N-representability conditions along a potential curve: starting from 6 electrons in 5 orbitals of azetidine

We compare three geometries.
A. Azetidine (C₃H₇N, SMILES C1CNC1, with its heavy atoms numbered from the left). Bond lengths in Å: C2–N 1.47; N–H9 1.01.
B. Azetidine, with its N–H9 bond stretched from 1.01 to 1.35 Å. Bond lengths in Å: C2–N 1.47.
C. Azetidine, with its N–H9 bond stretched from 1.01 to 1.85 Å. Bond lengths in Å: C2–N 1.47.

We keep 6 electrons in 5 atom-centred combinations of RHF/cc-pVDZ orbitals, and freeze the other 26. They are 1 = sp(N→H9), 2 = s(H9), 3 = sp(C2→N), 4 = sp(N→C2), 5 = sp(N). At C, 1 = p(N→H9).

H = Σ h_pq E_pq + ½ Σ (pq|rs)(E_pq E_rs − δ_qr E_ps), where E_pq = a_p†a_q + b_p†b_q, and a and b annihilate up and down electrons. Our bounds are for this finite model, defined by these rounded integrals, with h_pq = h_qp, (pq|rs) = (qp|rs) = (rs|pq) and all others zero. Repulsion integrals under 15 were replaced by their mean field. All energies are in millihartree. H leaves out the nuclear repulsion and the frozen electrons' energy, which change with the geometry, so only the gaps can be compared between geometries. Each integral is given at A/B/C.
h11 = −3609/−3353/−3043, h22 = −2353/−2114/−1812, h33 = −2333/−2297/−2242, h44 = −3505/−3428/−3313, h55 = −3216/−3179/−3150, h12 = −410/−171/−30, h13 = −50/−16/42, h14 = −120/−80/−25, h15 = −108/−144/−93, h23 = −68/−48/−24, h24 = −94/−24/4, h25 = −88/−75/−40, h34 = −469/−481/−479, h35 = −61/−98/−112, h45 = −101/−170/−170
(11|11) = 957/845/729, (11|22) = 532/430/319, (11|33) = 385/383/383, (11|44) = 746/721/696, (11|55) = 653/637/631, (22|22) = 780/715/629, (22|33) = 267/241/209, (22|44) = 402/342/275, (22|55) = 379/327/273, (33|33) = 777/776/774, (33|44) = 512/514/513, (33|55) = 370/366/359, (44|44) = 924/934/938, (44|55) = 648/644/642, (55|55) = 713/742/769
(12|12) = 18/0/0, (14|14) = 71/69/68, (15|15) = 59/62/74, (34|34) = 16/16/16, (45|45) = 59/56/53
(11|12) = 0/0/−23, (11|13) = 22/19/0, (11|14) = 22/28/0, (11|15) = 35/48/34, (11|35) = 0/15/15, (11|45) = −21/0/0, (22|12) = 33/0/0, (22|14) = 16/21/17, (22|15) = 20/33/34, (22|24) = −15/0/0, (22|25) = −32/0/0, (22|45) = −19/0/0, (33|13) = −19/−21/−19, (33|14) = 18/0/0, (33|15) = −21/−20/−18, (33|24) = 17/0/0, (33|34) = 23/23/22, (33|35) = −27/−31/−37, (33|45) = 21/24/26, (44|12) = −25/−29/−30, (44|14) = 28/15/0, (44|15) = −18/0/0, (44|24) = 29/15/0, (44|25) = 16/0/0, (44|34) = 0/17/19, (44|45) = 35/39/43, (55|12) = −18/−23/−25, (55|14) = −26/−31/−28, (55|15) = 32/23/0, (55|24) = 19/0/0, (55|25) = 23/16/0, (55|35) = 19/24/28, (55|45) = 32/29/18
(14|15) = 0/0/29

We want one set of conditions that bounds the energy E of the lowest singlet well at all three geometries. Which are needed where? The variational 2-RDM (two-electron reduced density matrix) lower bound, or bootstrap, is a semidefinite program. Its unknowns are the one- and two-body moments (expectation values), and it minimizes ⟨H⟩ under conditions that the true state meets. The moments that it finds, the minimizer, need not be those of any state. They can be taken real, and averaged over spin rotations. We start with the sum rules ⟨N⟩ = 6, ⟨E_pq N⟩ = 6⟨E_pq⟩ and ⟨S²⟩ = 0, and with ⟨O†O⟩ ≥ 0 for every O that removes two electrons (the P condition), adds two (Q) or moves one (G). At each step we try further conditions, going on to larger ones, up to a limit, if none gains much. We shortlist them by their results, and from that list keep the cheapest that lowers the largest gap at least half as much as the best.

For orbital 1, say, α1 = a1†a1, β1 = b1†b1, α1′ = 1 − α1, n1 = E11, m1 = 2 − n1, q1 = n1 − 1, S1 is its spin, and z1 and s1 project on zero and single occupation. Numbers are computed in floating point unless they are called proved. Proved bounds are rounded outwards. Unproved energies and gains can be off by 1 in their last digit, as we round them so that they add up. Working uses the printed numbers, an expectation value given without working uses the unrounded moments, and a 0 may be a small number rounded.

The upper bounds come from trial states. Their main configurations are given as the number of electrons in each orbital, with their weights rounded down.
At A, the lowest singlet eigenvector is at −12262.228, with 11112 32.4%, 20112 18.6%, 11022 16.0%, 20022 7.7%, 11202 7.7%, 02112 6.6%.
At B, the lowest singlet eigenvector is at −11509.531, with 11112 37.4%, 11022 18.4%, 20112 12.9%, 11202 9.0%, 02112 6.8%, 20022 5.2%.
At C, the lowest singlet eigenvector is at −10789.365, with 11112 45.4%, 11022 21.2%, 11202 11.4%, 20112 5.9%, 02112 5.7%, 02022 3.9%.

Step 1. P, Q and G leave gaps of 1.279, 1.909 and 2.875.

We look at A. We show a few of the moments, rounded, in units of 10⁻⁴. We mostly pick ones that differ a lot from the trial state's, or that a test below depends on.
moment | meaning | trial state | minimizer
S1·S2 | spin correlation of sp(N→H9) and s(H9) | −4215 | −4239
S1·S4 | spin correlation of sp(N→H9) and sp(N→C2) | 102 | 144
S2·S3 | spin correlation of s(H9) and sp(C2→N) | 99 | 141
S2·S4 | spin correlation of s(H9) and sp(N→C2) | −107 | −147
S3·S4 | spin correlation of sp(C2→N) and sp(N→C2) | −4324 | −4348
E15² | a pair from sp(N) to sp(N→H9) | −92 | −117
E45² | a pair from sp(N) to sp(N→C2) | −111 | −139
Against the trial state, the minimizer changes the terms of H that move no electrons by −2.12. Among the others, it saves most on moving a pair from sp(N) to sp(N→C2) (−0.17), then a pair from sp(N) to sp(N→H9) (−0.15), then an electron from sp(N) to sp(N→H9) (−0.07).

To find the numbered tests, we scan thousands of simple inequalities at the minimizer, and pick a few that it breaks, favouring short ones with a large estimated gain.

Erdahl's T2 condition is ⟨O†O + OO†⟩ ≥ 0 for any sum O of products of a creator followed by two annihilators. The three-body terms cancel.
(1) This tests the amplitude for moving an electron from s(H9) to sp(N→C2) with the T2 operators u = b1†a1a2, v = b3†a3a4 and w = b4†a2a4, writing (u,v) for ⟨u†v + vu†⟩.
(u,u) = ⟨α1β1′α2 + α1′β1α2′⟩ = ⟨½ s1 + ⅔ S1·S2⟩ = ½(5658) + ⅔(−4239) = 3
(v,v) = ⟨α3β3′α4 + α3′β3α4′⟩ = ⟨½ s3 + ⅔ S3·S4⟩ = ½(5804) + ⅔(−4348) ≈ 3.3
(w,w) = ⟨α2α4β4′ + α2′α4′β4⟩ = ⟨½ s4 + ⅔ S2·S4⟩ = ½(5802) + ⅔(−147) = 2803
(u,v) = 0
(u,w) = ⟨a1†b4†b1a4⟩ = ⟨−⅔ S1·S4⟩ = −⅔(144) = −96
(v,w) = ⟨−a3†b4†b3a2⟩ = ⟨−⅙ E42 − ⅙ E42q3 − ⅓ E32E43⟩ = −⅙(−114) − ⅙(79) − ⅓(−164) = 60.5
For O = 20u − 12v + w, (O,O) = 400(3) + 144(3.3) + 2803 − 480(0) + 40(−96) − 24(60.5) ≈ −814, which is impossible. The trial state gives 1349. Mixing in 814/2163 ≈ 38% of the trial state would repair it, so alone it can close at most that much of the gap.

We look at B.
moment | meaning | trial state | minimizer
S1·S4 | spin correlation of sp(N→H9) and sp(N→C2) | 138 | 203
S2·S3 | spin correlation of s(H9) and sp(C2→N) | 131 | 197
S3·S4 | spin correlation of sp(C2→N) and sp(N→C2) | −4290 | −4324
E15 | an electron from sp(N) to sp(N→H9) | −37 | −14
E45² | a pair from sp(N) to sp(N→C2) | −102 | −158
Against the trial state, the minimizer changes the terms of H that move no electrons by −3.22. Among the others, it saves most on moving an electron from sp(N) to sp(N→H9) (−0.35), then a pair from sp(N) to sp(N→C2) (−0.31), then a pair from sp(N) to sp(N→H9) (−0.15).

(2) This tests the amplitude for moving an electron from sp(N→H9) to sp(C2→N) with the T2 operators u = b4†a3a4, v = b1†a1a3 and w = b4†a1a4.
(u,u) = ⟨α3α4β4′ + α3′α4′β4⟩ = ⟨½ s4 + ⅔ S3·S4⟩ = ½(5780) + ⅔(−4324) ≈ 7.3
(v,v) = ⟨α1β1′α3 + α1′β1α3′⟩ = ⟨½ s1 + ⅔ S1·S3⟩ = ½(6534) + ⅔(−211) ≈ 3126
(w,w) = ⟨α1α4β4′ + α1′α4′β4⟩ = ⟨½ s4 + ⅔ S1·S4⟩ = ½(5780) + ⅔(203) ≈ 3025
(u,v) = ⟨a1†b4†b1a4⟩ = ⟨−⅔ S1·S4⟩ = −⅔(203) ≈ −135
(u,w) = ⟨a3†a1α4 − a3†a1β4⟩ = ⟨−⅙ E31 − ⅙ E31q4 − ⅓ E41E34⟩ = −⅙(−111) − ⅙(−249) − ⅓(530) ≈ −117
(v,w) = ⟨−a3†b4†b1a4⟩ = ⟨−⅙ E31 − ⅙ E31q4 − ⅓ E41E34⟩ = −⅙(−111) − ⅙(−249) − ⅓(530) ≈ −117
For O = 20u + v + w, (O,O) = 400(7.3) + 3126 + 3025 + 40(−135) + 40(−117) + 2(−117) = −1243, which is impossible. The trial state gives 1982.

We look at C.
moment | meaning | trial state | minimizer
s2 | s(H9) singly occupied | 7898 | 7920
S1·S2 | spin correlation of p(N→H9) and s(H9) | −5854 | −5870
S1·S4 | spin correlation of p(N→H9) and sp(N→C2) | 207 | 304
S2·S3 | spin correlation of s(H9) and sp(C2→N) | 184 | 281
E15² | a pair from sp(N) to p(N→H9) | −183 | −242
Against the trial state, the minimizer changes the terms of H that move no electrons by −3.58. Among the others, it saves most on moving a pair from sp(N) to p(N→H9) (−0.44), then an electron from sp(N) to sp(N→C2) (−0.42), then a pair from sp(N) to sp(N→C2) (−0.39).

(3) This tests the spins and occupations of p(N→H9), s(H9) and sp(N→C2) with the T2 operators u = b1†a1a2, v = b5†a2a5 and w = b4†a2a4.
(u,u) = ⟨α1β1′α2 + α1′β1α2′⟩ = ⟨½ s1 + ⅔ S1·S2⟩ = ½(7838) + ⅔(−5870) ≈ 5.7
(v,v) = ⟨α2α5β5′ + α2′α5′β5⟩ = ⟨½ m5 − z5 + ⅔ S2·S5⟩ = ½(80) − 19 + ⅔(−26) ≈ 3.7
(w,w) = ⟨α2α4β4′ + α2′α4′β4⟩ = ⟨½ s4 + ⅔ S2·S4⟩ = ½(5800) + ⅔(−325) ≈ 2683
(u,v) = ⟨a1†b5†b1a5⟩ = ⟨−⅔ S1·S5⟩ = −⅔(−3) = 2
(u,w) = ⟨a1†b4†b1a4⟩ = ⟨−⅔ S1·S4⟩ = −⅔(304) ≈ −203
(v,w) = ⟨−a4†b5†b4a5⟩ = ⟨⅔ S4·S5⟩ = ⅔(4) ≈ 2.7
For O = 14u − 6v + w, (O,O) = 196(5.7) + 36(3.7) + 2683 − 168(2) + 28(−203) − 12(2.7) = −2119, which is impossible. The trial state gives 1547. So alone it can close at most 2119/3666 ≈ 58% of the gap.

(4) This tests the amplitude for moving two electrons from p(N→H9) and sp(C2→N) to s(H9) and sp(N→C2) with the T2 operators u = E32a2, v = E41a2 and w = E42a2.
(u,u) = ⟨½ − ½ s2 − ½ q2q3⟩ = 1181
(v,v) = ⟨½ + ½ q1q2 − ½ q1q4 − ½ q2q4 − 2 S1·S4⟩ = 3379
(w,w) = ⟨½ − ½ s2 − ½ q2q4⟩ = 899
(u,v) = ⟨½ E41E23⟩ = −1984
(u,w) = ⟨−½ E43q2⟩ = −27
(v,w) = ⟨½ E21n2 + ½ E41E24⟩ = −289
For O = 5u + 3v + w, (O,O) = 25(1181) + 9(3379) + 899 + 30(−1984) + 10(−27) + 6(−289) = −689, which is impossible. The trial state gives 897. So alone it can close at most 689/1586 ≈ 43% of the gap.

T1 is like T2, but for products of three annihilators. Braces limit O to some orbitals. Three sets in braces give the orbitals for each of O's three factors. Doublet or quartet limits O to that spin. We can ask that a few orbitals have a positive reduced density matrix, with only the electron numbers and spins that the other orbitals can complete. Its higher moments are new unknowns, shared with any other condition on those orbitals.
A condition's cost is its number of Lagrange multipliers: one for an equation or inequality, and r(r + 1)/2 for each spin block with r rows, which makes 1000 for P, Q and G. Its gain is the rise in the bound when we add it and solve again.
To search for good orbitals for a type of condition, we estimate the gains of many choices at one geometry, solve with up to three of the most promising, and list the best at that geometry. Other candidates may just take the orbitals of a numbered test. In all we solve with 20 conditions, and list 14.
condition | cost | gain at A | gain at B | gain at C | largest gap
(1) alone | 1 | 0.022 | 0.055 | 0.082 | 2.793
(3) alone | 1 | 0.000 | 0.000 | 0.192 | 2.683
(4) alone | 1 | 0.000 | 0.000 | 0.163 | 2.712
density matrix of {1,2} | 15 | 0.000 | 0.000 | 0.002 | 2.873
T2 on {3,4}†{2}{1,2} | 24 | 0.041 | 0.050 | 0.181 | 2.694
quartet T2 on {2,3,4} | 45 | 0.116 | 0.257 | 0.507 | 2.368
doublet T1 on {2,4}{2,4}{1,3,4} | 55 | 0.271 | 0.385 | 0.373 | 2.502
doublet T1 on {3}{1,2,3}{2,3,4} | 55 | 0.164 | 0.299 | 0.575 | 2.300
quartet T1 | 55 | 0.000 | 0.000 | 0.000 | 2.875
(2) for every choice of orbitals | 60 | 0.000 | 0.102 | 0.060 | 2.815
density matrix of {1,3,4} | 91 | 0.578 | 0.784 | 1.043 | 1.832
(1) for every choice of orbitals | 120 | 0.025 | 0.065 | 0.082 | 2.793
(3) for every choice of orbitals | 120 | 0.000 | 0.000 | 0.192 | 2.683
T1 on {3,4}{1,2,3}{1,2,4} | 181 | 0.501 | 0.716 | 0.930 | 1.945
We keep doublet T1 on {3}{1,2,3}{2,3,4}, and the gaps become 1.115, 1.610 and 2.300.

Step 2. The largest gap is at C.
moment | meaning | trial state | minimizer
m5 | holes in sp(N) | 53 | 89
q2 | excess electrons in s(H9) | 65 | 90
S2·S5 | spin correlation of s(H9) and sp(N) | −17 | −28
E45 | an electron from sp(N) to sp(N→C2) | 55 | 82
E45² | a pair from sp(N) to sp(N→C2) | −95 | −193

We solve with 14 conditions, and list 6.
condition | cost | gain at A | gain at B | gain at C | largest gap
quartet T2 on {1,3,4} | 45 | 0.029 | 0.056 | 0.137 | 2.163
quartet T1 | 55 | 0.000 | 0.000 | 0.000 | 2.300
doublet T1 on {2}{1,2,3}{2,3,4} | 55 | 0.028 | 0.046 | 0.099 | 2.201
density matrix of {1,3,4} | 91 | 0.414 | 0.485 | 0.500 | 1.800
T1 on {1,2,3,4} | 220 | 0.406 | 0.452 | 0.363 | 1.937
T1 on {1,3,4,5} | 220 | 0.120 | 0.230 | 0.398 | 1.902
We keep the density matrix of {1,3,4}, and the gaps become 0.701, 1.125 and 1.800.

Step 3. The largest gap is at C.
moment | meaning | trial state | minimizer
m5 | holes in sp(N) | 53 | 82
q2 | excess electrons in s(H9) | 65 | 87
S2·S5 | spin correlation of s(H9) and sp(N) | −17 | −28
E35 | an electron from sp(N) to sp(C2→N) | −20 | 12
E45 | an electron from sp(N) to sp(N→C2) | 55 | 49

T2′ extends T2 by letting each of its two squares add its own single annihilators, on any of the same orbitals, to O.
We solve with 15 conditions, and list 8.
condition | cost | gain at A | gain at B | gain at C | largest gap
quartet T2 on {1,2,3} | 45 | 0.003 | 0.000 | 0.009 | 1.791
quartet T1 | 55 | 0.000 | 0.000 | 0.000 | 1.800
T2′ on {1,2} | 81 | 0.000 | 0.000 | 0.000 | 1.800
doublet T1 on {2,4}{3,4}{1,2,3} | 120 | 0.120 | 0.136 | 0.147 | 1.653
doublet T1 on {2,4}{1,2,4}{1,3,4} | 136 | 0.127 | 0.101 | 0.159 | 1.641
T1 on {2,4}{1,2,4}{1,3,4} | 146 | 0.127 | 0.101 | 0.159 | 1.641
T1 on {1,2,3,4} | 220 | 0.181 | 0.183 | 0.245 | 1.555
quartet T2 on {1,3,4,5}†{1,3,4}{2,3,4} | 300 | 0.275 | 0.405 | 0.534 | 1.266
We keep quartet T2 on {1,3,4,5}†{1,3,4}{2,3,4}, and the gaps become 0.426, 0.720 and 1.266.

Step 4. The largest gap is at C.
moment | meaning | trial state | minimizer
m5 | holes in sp(N) | 53 | 73
q1q3 | excess electrons in p(N→H9) times excess electrons in sp(C2→N) | 225 | 260
S2·S5 | spin correlation of s(H9) and sp(N) | −17 | −24
E35 | an electron from sp(N) to sp(C2→N) | −20 | −10
E45 | an electron from sp(N) to sp(N→C2) | 55 | 66

We solve with 11 conditions, and list 5.
condition | cost | gain at A | gain at B | gain at C | largest gap
quartet T2 on {1,2,3} | 45 | 0.000 | 0.000 | 0.000 | 1.266
quartet T1 | 55 | 0.000 | 0.000 | 0.000 | 1.266
T1 on {1,2,3}{1,2,3}{2,3,4} | 163 | 0.009 | 0.010 | 0.026 | 1.240
quartet T2 on {1,2,3,4} | 300 | 0.094 | 0.087 | 0.095 | 1.171
density matrix of {1,2,3,4} | 475 | 0.329 | 0.418 | 0.665 | 0.601
We keep the density matrix of {1,2,3,4}, and the gaps become 0.097, 0.302 and 0.601.

Step 5. The largest gap is at C.
moment | meaning | trial state | minimizer
m5 | holes in sp(N) | 53 | 63
q1 | excess electrons in p(N→H9) | −77 | −70
q4m5 | excess electrons in sp(N→C2) times holes in sp(N) | 11 | 18
E25 | an electron from sp(N) to s(H9) | −11 | 24
E45 | an electron from sp(N) to sp(N→C2) | 55 | 77

We solve with 7 conditions, and list 4.
condition | cost | gain at A | gain at B | gain at C | largest gap
quartet T1 | 55 | 0.000 | 0.000 | 0.000 | 0.601
quartet T2 on {1,2,4,5} | 300 | 0.000 | 0.028 | 0.005 | 0.596
quartet T2 on {2,3,4,5} | 300 | 0.001 | 0.020 | 0.026 | 0.575
density matrix of {1,3,4,5} | 475 | 0.074 | 0.260 | 0.498 | 0.103
We keep the density matrix of {1,3,4,5}, and the gaps become 0.023, 0.042 and 0.103.

The non-parallelity error, the largest gap less the smallest, has gone from 1.596 to 0.080. For comparison, P, Q and G would leave 0.194, 0.358 and 0.639 with all of T1 at a cost of 875, or 0.008, 0.018 and 0.019 with all of T2′ at a cost of 10455.

For the conditions that we kept, the Lagrange multipliers write H as a constant plus terms with nonnegative expectation values (a sum-of-squares certificate, too long to print). Rounding them and the trial states, checking in exact arithmetic and rounding the result outwards proves −12262.251 ≤ E(A) ≤ −12262.227, −11509.574 ≤ E(B) ≤ −11509.531 and −10789.469 ≤ E(C) ≤ −10789.365.
Evaluating the certificate in the trial state shows where the remaining gap at C is, rounded so as to add up: 0.003 in P, 0.031 in Q, 0.043 in G, 0.014 in quartet T2 on {1,3,4,5}†{1,3,4}{2,3,4}, 0.006 in the density matrix of {1,2,3,4} and 0.006 in the density matrix of {1,3,4,5}. The other conditions have under 0.001 each.